Bose–Hubbard model on the pyrochlore lattice at fixed chemical potential: moment bootstrap

Each site of the infinite pyrochlore lattice (corner-sharing tetrahedra) holds any number of bosons, n = b†b. A site has 6 neighbours.
H = −Σ_⟨ij⟩ (b_i†b_j + h.c.) + 5 Σ n_i(n_i − 1) − 3 Σ n_i.
Bound e, the lowest energy per site over all particle numbers.

Bounds and proved ranges are rounded outwards (lower ends down, upper ends up). Gaps come from the rounded bounds.

For a first lower bound, dropping (b_i − b_j)†(b_i − b_j) ≥ 0 from every bond leaves 5n(n − 1) − 9n on each site. For n = 0, 1, 2, … this convex function starts 0, −9, −8, 3, so e ≥ −9.

Trial states give the upper bounds −5.875 from a mean-field product with ⟨n⟩ = 1.19 and |⟨b⟩| = 1.00; −5.932 from a product of clusters of 4 sites.

The bootstrap works with the moments of a large periodic lattice's ground state, which stays a ground state when averaged over the space group, complex conjugation and the global phase. Let 1 be a neighbour of site 0, and average over the choices. Then
e = −3⟨n⟩ + 5⟨b†²b²⟩ − 6⟨b₀†b₁⟩.
Minimizing this under constraints that the ground state obeys gives a lower bound. For any operators O, the matrix ⟨O†O′⟩ is positive (positivity), and ⟨[H, O]⟩ = 0 (stationarity). As no O can lower the energy, the matrix G(O, O′) = ½⟨O†[H, O′] + O′†[H, O]⟩ is positive too (stability). For example,
G(b, b) = 3⟨n⟩ − 10⟨b†²b²⟩ + 6⟨b₀†b₁⟩
G(b†, b†) = −3 + 17⟨n⟩ + 10⟨b†²b²⟩ − 6⟨b₀†b₁⟩
G(n, n) = 6⟨b₀†b₁⟩
G(b², b²) = −4⟨b†²b²⟩ − 20⟨b†³b³⟩ + 12⟨b₀†²b₀b₁⟩
G(b†b², b†b²) = −7⟨b†²b²⟩ − 27⟨b†³b³⟩ − 10⟨b†⁴b⁴⟩ + 12⟨b₀†²b₀b₁⟩ + 6⟨b₀†³b₀²b₁⟩
G(b†², b†²) = 8 + 136⟨n⟩ + 124⟨b†²b²⟩ + 20⟨b†³b³⟩ − 24⟨b₀†b₁⟩ − 12⟨b₀†²b₀b₁⟩
G(b, b†b²) = −7⟨b†²b²⟩ − 10⟨b†³b³⟩ + 6⟨b₀†²b₀b₁⟩

The first rung is positivity for the operators 1, b₀², b₀³, and b, b† and n on site 0 and its 6 neighbours. Later rungs add stationarity and stability, which grow with the moments in use, and these groups of operators with their adjoints (not counting any that the first rung has):
hops (12 operators): b_i†b_j, n_j on bonds at site 0
far (36 operators): b within two steps
cubics (62 operators): b_i, n_i b_i, n_i b_j, b_i†b_j² on the hops' bonds
pairs (25 operators): b_i², b_i b_j there
quartics (37 operators): b_i†²b_i², b_i†²b_i b_j, n_i n_j there
integers: ⟨O†(n₀ − m)(n₀ − m − 1)O′⟩ is positive, for m = 0…3 and O of degree 2 or less
Each dual certificate is checked in interval arithmetic. Its residual is controlled by a priori bounds ⟨b†ᵏbᵏ⟩ ≤ 1.9, 1.8, 1.5, 1.7, … for k = 1, 2, …, which follow from G(bᵏ, bᵏ) ≥ 0.

Each row keeps the earlier constraints. Where there was a choice, the first column shows the gap that each candidate would leave, and the best was taken. Gaps to −5.932 are relative to the size of the best trial state's hopping energy, which is 6.00.
gap if added | added | moments | largest matrix | e ≥ | gap | seconds (other candidates excluded)
– | first rung | 9 | 8 | −9.801 | 64% | 0.03
– | stationarity and stability | 16 | 8 | −9.801 | 64% | 0.03
hops 12%, far 64%, cubics 13%, pairs 64%, quartics 45%, integers 51% | hops | 68 | 20 | −6.668 | 12% | 0.07
far 12%, cubics 7.7%, pairs 8.5%, quartics 6.4%, integers 12% | quartics | 179 | 57 | −6.313 | 6.4% | 0.3
far 6.4%, cubics 5.7%, pairs 6.3%, integers 6.3% | cubics | 452 | 57 | −6.274 | 5.7% | 1
far 4.2%, pairs 5.7%, integers 5.7% | far | 706 | 57 | −6.184 | 4.2% | 3
pairs 4.2%, integers 4.2% | integers | 706 | 57 | −6.183 | 4.2% | 4
– | pairs | 706 | 57 | −6.181 | 4.2% | 4
The last rung has 68 stationarity equations. Its gap is 8.8% without stability, 7.7%* without quartics, 6.1% without cubics, 6.1% without hops, 5.6% without far and still 4.2% without any one of integers, stationarity or pairs. An asterisk means that the solver stalled short of the optimum, and the entry is the best that was certified with those constraints or some of them.

Some optimal moments of the first and last rungs follow. They are uncertified, and quantities at an optimum use their unrounded values. Extremizing a moment on the last rung, with the energy held below the best trial state's, proves a range for it. A dash marks a first-rung moment that isn't in e.
moment | first rung | last rung | proved range
⟨n⟩ | 1.40 | 1.21 | 1.11 to 1.29
⟨b†²b²⟩ | 0.56 | 0.71 | 0.55 to 0.85
⟨b₀†b₁⟩ | 1.40 | 1.02 | 0.88 to 1.09
⟨n₀n₁⟩ | – | 1.39 | 1.18 to 1.58
⟨b†³b³⟩ | – | 0.19 | 0.11 to 0.25
At the last optimum, G(b, b†b²)² ≤ G(b, b) G(b†b², b†b²) reads 1.55² ≤ 2.63 × 2.43. The density is strictly between 1 and 2, which excludes a Mott insulator of integer filling. In all, −6.181 ≤ e ≤ −5.932. Fitted to the last rung's moments, the operator A ≈ b₀ + 0.84n₀b₀ − 0.26 Σ_j b_j + 0.028n₀ Σ_j b_j − 0.063 Σ_j n_j b_j has ⟨A†A⟩ = 0.000093 before rounding, against 1.2 for its first term alone, so its square is a nearly tight constraint.

With stationarity, stability, hops, quartics and cubics added, at other chemical potentials:
coefficient of Σ n | e ≥ | trial state's e | ⟨n⟩
2 | −1.57 | −1.34 | 0.49 to 0.77
−1/2 | −3.59 | −3.28 | 0.77 to 1.06
−11/2 | −9.63 | −9.23 | 1.31 to 1.59
−8 | −13.63 | −13.20 | 1.57 to 1.84